A lower bound worked in full for cyclobutenedione (C₄H₂O₂) with C1–O1 at 1.4 Å, (4e, 4o)

The model geometry is planar C2v, with these bond lengths in Å: C1–O1, C4–O2 1.19; C1–C2, C3–C4 1.49; C1–C4 1.55; C2–C3 1.35; C2–H1, C3–H2 1.07. Angles: O1–C1–C2 136°, H1–C2–C1 132°. From there C1–O1 is set to 1.4 Å, the pieces moving rigidly. H is the Coulomb Hamiltonian of 4 electrons in the 4 natural orbitals of a ¹A′ CASSCF/6-31G solution, with 19 inner orbitals (17 a′, 2 a″) kept full.

Orbitals (Cs labels; main atomic weights):
1 (a′): σ(C1–O1); O1 2p 62%, C1 2p 26%
2 (a″): π(C1–O1); O1 2p 64%, C1 2p 33%
3 (a″): π*(C1–O1); C1 2p 55%, O1 2p 35%
4 (a′): σ*(C1–O1); O1 2p 32%, C1 2p 30%, C1 2s 22%

With E_pq = Σ_σ a†_pσ a_qσ, and leaving out the constant energy of the nuclei and inner orbitals, H = Σ h_pq E_pq + ½ Σ (pq|rs)(E_pq E_rs − δ_qr E_ps). The integrals below, rounded to whole millihartrees (mEh), define this finite model, whose lower bounds say nothing about the continuum. Those not related to them by permutation symmetry are zero.
h₁₁ = −2481, h₂₂ = −2066, h₃₃ = −1740, h₄₄ = −1707, h₁₄ = −225, h₂₃ = −331
(11|11) = 683, (22|22) = 533, (33|33) = 533, (44|44) = 736, (11|22) = 545, (11|33) = 531, (11|44) = 690, (22|33) = 514, (22|44) = 562, (33|44) = 568
(12|12) = 34, (13|13) = 21, (14|14) = 203, (23|23) = 189, (24|24) = 28, (34|34) = 40
(11|14) = 71, (11|23) = 98, (12|13) = −1, (12|24) = 1, (12|34) = 33, (13|24) = 22, (13|34) = −6, (14|22) = 79, (14|23) = 158, (14|33) = 37, (14|44) = 64, (22|23) = 119, (23|33) = 66, (23|44) = 88, (24|34) = −1

Enclose its lowest singlet energy E by a trial state and a certificate short enough to check.

Energy bounds are rounded outwards (lower ones down, upper ones up), and floors on eigenvalues and the certificate's constant are rounded down. Gaps come from the printed energies.

The determinant Φ with occupations |2200⟩ has E₀ = 2h₁₁ + 2h₂₂ + (11|11) + (22|22) + 4(11|22) − 2(12|12) = −5766. These orthogonal functions have its spin:
E₃₂E₄₁Φ, with squared norm 4 and coupling to Φ −2(13|24) + 4(14|23) = 588
E₃₂²Φ/2, with coupling to Φ (23|23) = 189, lies −2h₂₂ + 2h₃₃ − (22|22) + (33|33) − 4(11|22) + 4(11|33) + 2(12|12) − 2(13|13) = 622 above it
E₄₁²Φ/2, with coupling to Φ (14|14) = 203
E₃₁²E₄₂²Φ/4, with coupling to Φ 0
On Φ and these, H − E₀ has the lower triangle [0; 588, 6050; 189, 566, 622; 203, 566, 0, 1681; 0, 588, 203, 189, 2333]. The coefficients 1, −0.07, −0.22, −0.1, 0.04 give E ≤ −5766 − 108.8082/1.0796 ≤ −5866.78. Full CI, which is numerically exact, gives E ≤ −5871.231, so the correlation energy E₀ − E is 105.231 mEh.

On 4 electrons, H is a sum over pairs of K = (h + h′)/3 + v, where h and h′ act on the pair's two electrons and v is their repulsion. A singlet has on average 3 singlet and 3 triplet pairs. Each costs at least K's lowest eigenvalue for its spin (the D condition). The normalized pair 11 has 2×(−2481)/3 + 683 = −971.0, and 12 has (−2481 − 2066)/3 + 545 ± 34. Here are K's blocks, as rounded lower triangles, each with a floor on its eigenvalues that was proved by exact elimination.
Singlet 11, 14, 22, 23, 33, 44: [−971.0; −5.7, −503.0; 34.0, 1.4, −844.3; −1.4, 55.0, 12.3, −565.7; 21.0, −8.5, 189.0, −62.7, −627.0; 203.0, −15.6, 28.0, −1.4, 40.0, −402.0] ≥ −1040.1
Singlet 12, 13, 24, 34: [−936.7; −13.3, −855.0; 5.0, 191.0, −667.7; 180.0, −44.0, −23.3, −541.0] ≥ −1007.2
Triplet 12, 13, 24, 34: [−1004.7; −11.3, −897.0; −3.0, −125.0, −723.7; −136.0, 32.0, −21.3, −621.0] ≥ −1048.5
Triplet 14, 23: [−909.0; 11.0, −943.7] ≥ −946.9
So E ≥ −3×1040.1 − 3×1048.5 = −6265.8, a gap of 375% of the correlation energy.

Holes give the Q condition. The full shell has the Fock elements F₁₁ = −2481 + 683 + 2×545 − 34 + 2×531 − 21 + 2×690 − 203 = 1476, F₂₂ = −2066 + 533 + 2×545 − 34 + 2×514 − 189 + 2×562 − 28 = 1458, F₃₃ = −1740 + 533 + 2×531 − 21 + 2×514 − 189 + 2×568 − 40 = 1769, F₄₄ = −1707 + 736 + 2×690 − 203 + 2×562 − 28 + 2×568 − 40 = 2398, F₁₄ = 147 and F₂₃ = 228, and the energy tr(h + F) = −893. Its 4 holes have −F for h and the same repulsion, and form 3 singlet and 3 triplet pairs.
Singlet 11, 14, 22, 23, 33, 44: [−301.0; 31.1, −398.3; 34.0, 1.4, −439.0; −1.4, 55.0, 60.8, −372.7; 21.0, −8.5, 189.0, −14.1, −646.3; 203.0, 21.2, 28.0, −1.4, 40.0, −862.7] ≥ −932.3
Singlet 12, 13, 24, 34: [−399.0; 21.0, −529.7; 31.0, 191.0, −695.3; 180.0, −18.0, 11.0, −781.0] ≥ −857.7
Triplet 12, 13, 24, 34: [−467.0; 23.0, −571.7; −29.0, −125.0, −751.3; −136.0, 6.0, 13.0, −861.0] ≥ −904.6
Triplet 14, 23: [−804.3; 11.0, −750.7] ≥ −806.6
So E ≥ −893 − 3×932.3 − 3×904.6 = −6403.7, a gap of 506%.

Subtracting squares first does better. Let γ_pq = ⟨E_pq⟩ and Γ_pq,rs = Σ_στ ⟨a†_pσ a†_qτ a_sτ a_rσ⟩ = Γ_qp,sr = Γ_rs,pq in a real state, so that ⟨H⟩ = Σ h_pq γ_pq + ½ Σ (pr|qs) Γ_pq,rs. ‖B‖² is ⟨B†B⟩ summed over any spin components, P†_pq = a†_p↑a†_q↓ + a†_q↑a†_p↓ (one term if p = q), T†_pq creates a normalized triplet pair, and σ_pq = a†_p σ a_q with Pauli's matrices.
s₁ = ‖E₂₃ + 0.77E₁₄ + 0.35E₃₂ + 0.22E₄₁‖² = 0.0484γ₁₁ + 0.1225γ₂₂ + γ₃₃ + 0.5929γ₄₄ + 0.6413Γ₁₄,₄₁ + 1.1225Γ₂₃,₃₂ + 0.3388Γ₁₁,₄₄ + 0.979Γ₁₂,₄₃ + 1.694Γ₁₃,₄₂ + 0.7Γ₂₂,₃₃
s₂ = ‖T†₁₄‖² = 3 − 1.5γ₁₁ − 1.5γ₄₄ + 0.5Γ₁₄,₁₄ − 0.5Γ₁₄,₄₁
s₃ = ‖P†₂₂ + 0.43P†₂₃ + 0.18P†₃₃‖² = 1.4022 − 1.1849γ₂₂ − 0.2173γ₃₃ − 1.0148γ₂₃ + 0.5Γ₂₂,₂₂ + 0.1849Γ₂₃,₂₃ + 0.1849Γ₂₃,₃₂ + 0.0162Γ₃₃,₃₃ + 0.86Γ₂₂,₂₃ + 0.18Γ₂₂,₃₃ + 0.1548Γ₂₃,₃₃
s₄ = ‖P†₁₁ + 0.34P†₂₂ + 0.13P†₄₄ + 0.11P†₃₃‖² = 1.1446 − γ₁₁ − 0.1156γ₂₂ − 0.0121γ₃₃ − 0.0169γ₄₄ + 0.5Γ₁₁,₁₁ + 0.0578Γ₂₂,₂₂ + 0.00605Γ₃₃,₃₃ + 0.00845Γ₄₄,₄₄ + 0.34Γ₁₁,₂₂ + 0.11Γ₁₁,₃₃ + 0.13Γ₁₁,₄₄ + 0.0374Γ₂₂,₃₃ + 0.0442Γ₂₂,₄₄ + 0.0143Γ₃₃,₄₄
s₅ = ‖E₁₂ + 0.63E₄₃ − 0.1E₂₁ + 0.01E₂₄‖² = 0.01γ₁₁ + γ₂₂ + 0.3969γ₃₃ + 0.0001γ₄₄ − 0.002γ₁₄ + 1.01Γ₁₂,₂₁ + 0.0001Γ₂₄,₄₂ + 0.3969Γ₃₄,₄₃ − 0.2Γ₁₁,₂₂ − 0.002Γ₁₂,₂₄ + 1.26Γ₁₃,₂₄ + 0.02Γ₁₄,₂₂ − 0.126Γ₁₄,₂₃ + 0.0126Γ₂₃,₄₄
s₆ = ‖E₁₄ + 0.15E₃₂ + 0.11E₄₁ − 0.1E₃₃‖² = 0.0121γ₁₁ + 0.0225γ₂₂ + 0.01γ₃₃ + γ₄₄ − 0.03γ₂₃ + 1.0121Γ₁₄,₄₁ + 0.0225Γ₂₃,₃₂ + 0.01Γ₃₃,₃₃ + 0.22Γ₁₁,₄₄ + 0.3Γ₁₂,₄₃ + 0.033Γ₁₃,₄₂ − 0.222Γ₁₃,₄₃ − 0.03Γ₂₃,₃₃
s₇ = ‖E₁₃ + 0.47E₂₄‖² = γ₃₃ + 0.2209γ₄₄ + Γ₁₃,₃₁ + 0.2209Γ₂₄,₄₂ + 0.94Γ₁₄,₃₂
s₈ = ‖σ₁₄ + 0.52σ₂₃ − 0.19σ₃₂ − 0.14σ₄₁‖² = 0.0588γ₁₁ + 0.1083γ₂₂ + 0.8112γ₃₃ + 3γ₄₄ − 2.0392Γ₁₄,₁₄ − 1.0196Γ₁₄,₄₁ − 0.613Γ₂₃,₂₃ − 0.3065Γ₂₃,₃₂ + 0.84Γ₁₁,₄₄ + 1.0512Γ₁₂,₃₄ + 0.5256Γ₁₂,₄₃ − 2.1864Γ₁₃,₂₄ − 1.0932Γ₁₃,₄₂ + 0.5928Γ₂₂,₃₃
s₉ = ‖E₂₄ − 0.24E₂₁ − 0.09E₄₃ + 0.03E₁₂‖² = 0.0576γ₁₁ + 0.0009γ₂₂ + 0.0081γ₃₃ + γ₄₄ − 0.48γ₁₄ + 0.0585Γ₁₂,₂₁ + Γ₂₄,₄₂ + 0.0081Γ₃₄,₄₃ − 0.0144Γ₁₁,₂₂ − 0.48Γ₁₂,₂₄ − 0.0054Γ₁₃,₂₄ + 0.06Γ₁₄,₂₂ + 0.0432Γ₁₄,₂₃ − 0.18Γ₂₃,₄₄
s₁₀ = ‖P†₂₂ − 0.37P†₁₁ + 0.23P†₃₃‖² = 1.1898 − 0.1369γ₁₁ − γ₂₂ − 0.0529γ₃₃ + 0.06845Γ₁₁,₁₁ + 0.5Γ₂₂,₂₂ + 0.02645Γ₃₃,₃₃ − 0.37Γ₁₁,₂₂ − 0.0851Γ₁₁,₃₃ + 0.23Γ₂₂,₃₃

In ⟨H⟩ − 198s₁ − 86.5s₂ − 57.6s₃ − 154s₄ − 88s₅ − 301s₆ − 79.1s₇ − 19s₈ − 17s₉ − 8.1s₁₀, these coefficients change:
constant: −3×86.5 − 1.4022×57.6 − 1.1446×154 − 1.1898×8.1 ≥ −526.18
γ₁₁: −2481 − 0.0484×198 + 1.5×86.5 + 154 − 0.01×88 − 0.0121×301 − 0.0588×19 − 0.0576×17 + 0.1369×8.1 ≈ −2212.34
γ₂₂: −2066 − 0.1225×198 + 1.1849×57.6 + 0.1156×154 − 88 − 0.0225×301 − 0.1083×19 − 0.0009×17 + 8.1 ≈ −2092.95
γ₃₃: −1740 − 198 + 0.2173×57.6 + 0.0121×154 − 0.3969×88 − 0.01×301 − 79.1 − 0.8112×19 − 0.0081×17 + 0.0529×8.1 ≈ −2055.78
γ₄₄: −1707 − 0.5929×198 + 1.5×86.5 + 0.0169×154 − 0.0001×88 − 301 − 0.2209×79.1 − 3×19 − 17 ≈ −2084.52
γ₁₄: −450 + 0.002×88 + 0.48×17 ≈ −441.66
γ₂₃: −662 + 1.0148×57.6 + 0.03×301 ≈ −594.52
Γ₁₁,₁₁: 341.5 − 0.5×154 − 0.06845×8.1 ≈ 263.95
Γ₁₂,₂₁: 34 − 1.01×88 − 0.0585×17 ≈ −55.87
Γ₁₃,₃₁: 21 − 79.1 = −58.1
Γ₁₄,₁₄: 690 − 0.5×86.5 + 2.0392×19 ≈ 685.49
Γ₁₄,₄₁: 203 − 0.6413×198 + 0.5×86.5 − 1.0121×301 + 1.0196×19 ≈ −166
Γ₂₂,₂₂: 266.5 − 0.5×57.6 − 0.0578×154 − 0.5×8.1 ≈ 224.75
Γ₂₃,₂₃: 514 − 0.1849×57.6 + 0.613×19 ≈ 515
Γ₂₃,₃₂: 189 − 1.1225×198 − 0.1849×57.6 − 0.0225×301 + 0.3065×19 ≈ −44.85
Γ₂₄,₄₂: 28 − 0.0001×88 − 0.2209×79.1 − 17 ≈ −6.48
Γ₃₃,₃₃: 266.5 − 0.0162×57.6 − 0.00605×154 − 0.01×301 − 0.02645×8.1 ≈ 261.41
Γ₃₄,₄₃: 40 − 0.3969×88 − 0.0081×17 ≈ 4.94
Γ₄₄,₄₄: 368 − 0.00845×154 ≈ 366.7
Γ₁₁,₂₂: 34 − 0.34×154 + 0.2×88 + 0.0144×17 + 0.37×8.1 ≈ 2.48
Γ₁₁,₃₃: 21 − 0.11×154 + 0.0851×8.1 ≈ 4.75
Γ₁₁,₄₄: 203 − 0.3388×198 − 0.13×154 − 0.22×301 − 0.84×19 ≈ 33.72
Γ₁₂,₂₄: 2 + 0.002×88 + 0.48×17 ≈ 10.34
Γ₁₂,₃₄: 44 − 1.0512×19 ≈ 24.03
Γ₁₂,₄₃: 316 − 0.979×198 − 0.3×301 − 0.5256×19 ≈ 21.87
Γ₁₃,₂₄: 66 − 1.26×88 + 2.1864×19 + 0.0054×17 ≈ −3.25
Γ₁₃,₄₂: 316 − 1.694×198 − 0.033×301 + 1.0932×19 ≈ −8.57
Γ₁₃,₄₃: 74 + 0.222×301 ≈ 140.82
Γ₁₄,₂₂: 2 − 0.02×88 − 0.06×17 = −0.78
Γ₁₄,₂₃: 66 + 0.126×88 − 0.0432×17 ≈ 76.35
Γ₁₄,₃₂: 44 − 0.94×79.1 ≈ −30.35
Γ₂₂,₂₃: 238 − 0.86×57.6 ≈ 188.46
Γ₂₂,₃₃: 189 − 0.7×198 − 0.18×57.6 − 0.0374×154 − 0.5928×19 − 0.23×8.1 ≈ 21.15
Γ₂₂,₄₄: 28 − 0.0442×154 ≈ 21.19
Γ₂₃,₃₃: 132 − 0.1548×57.6 + 0.03×301 ≈ 132.11
Γ₂₃,₄₄: −2 − 0.0126×88 + 0.18×17 ≈ −0.05
Γ₃₃,₄₄: 40 − 0.0143×154 ≈ 37.8
Sharing each, unrounded, among its equal moments gives new integrals, and a new K.
Singlet 11, 14, 22, 23, 33, 44: [−947.00; −3.69, −912.79; 2.48, −0.55, −945.80; −1.41, 23.00, −6.86, −912.77; 4.75, −8.49, 21.15, −46.71, −847.70; 33.72, −13.59, 21.19, −0.03, 37.80, −656.28] ≥ −951.09
Singlet 12, 13, 24, 34: [−945.97; −2.09, −949.81; 10.56, −5.91, −836.97; 22.95, −9.20, −12.09, −807.17] ≥ −951.07
Triplet 12, 13, 24, 34: [−834.22; −0.09, −833.61; −0.22, 2.66, −824.01; 1.08, −2.80, −10.09, −817.04] ≥ −834.33
Triplet 14, 23: [−580.80; 53.35, −823.06] ≥ −834.29
So E ≥ −526.18 − 3×951.09 − 3×834.33 = −5882.44, a gap of 11%, and with the short trial state −5882.44 ≤ E ≤ −5866.78.

What each square buys, with the weights optimized afresh each time:
square | E ≥ with those up to it | E ≥ with all but it
s₁ | −6109 | −6112
s₂ | −6001.7 | −5955.1
s₃ | −5984.7 | −5922.3
s₄ | −5967.0 | −5952.4
s₅ | −5933.4 | −5933.7
s₆ | −5915.4 | −5931.5
s₇ | −5891.0 | −5913.0
s₈ | −5885.3 | −5889.9
s₉ | −5882.8 | −5885.1
s₁₀ | −5881.7 | −5882.8

A semidefinite program over all squares of aa, a†a† and a†a (DQG) certifies −5874.94 (a gap of 3.5%, in 0.04 s). Adding T1 and T2′, the sums of two squares of cubic operators whose three-electron terms cancel, gives −5871.608 (a gap of 0.36%, in 0.09 s).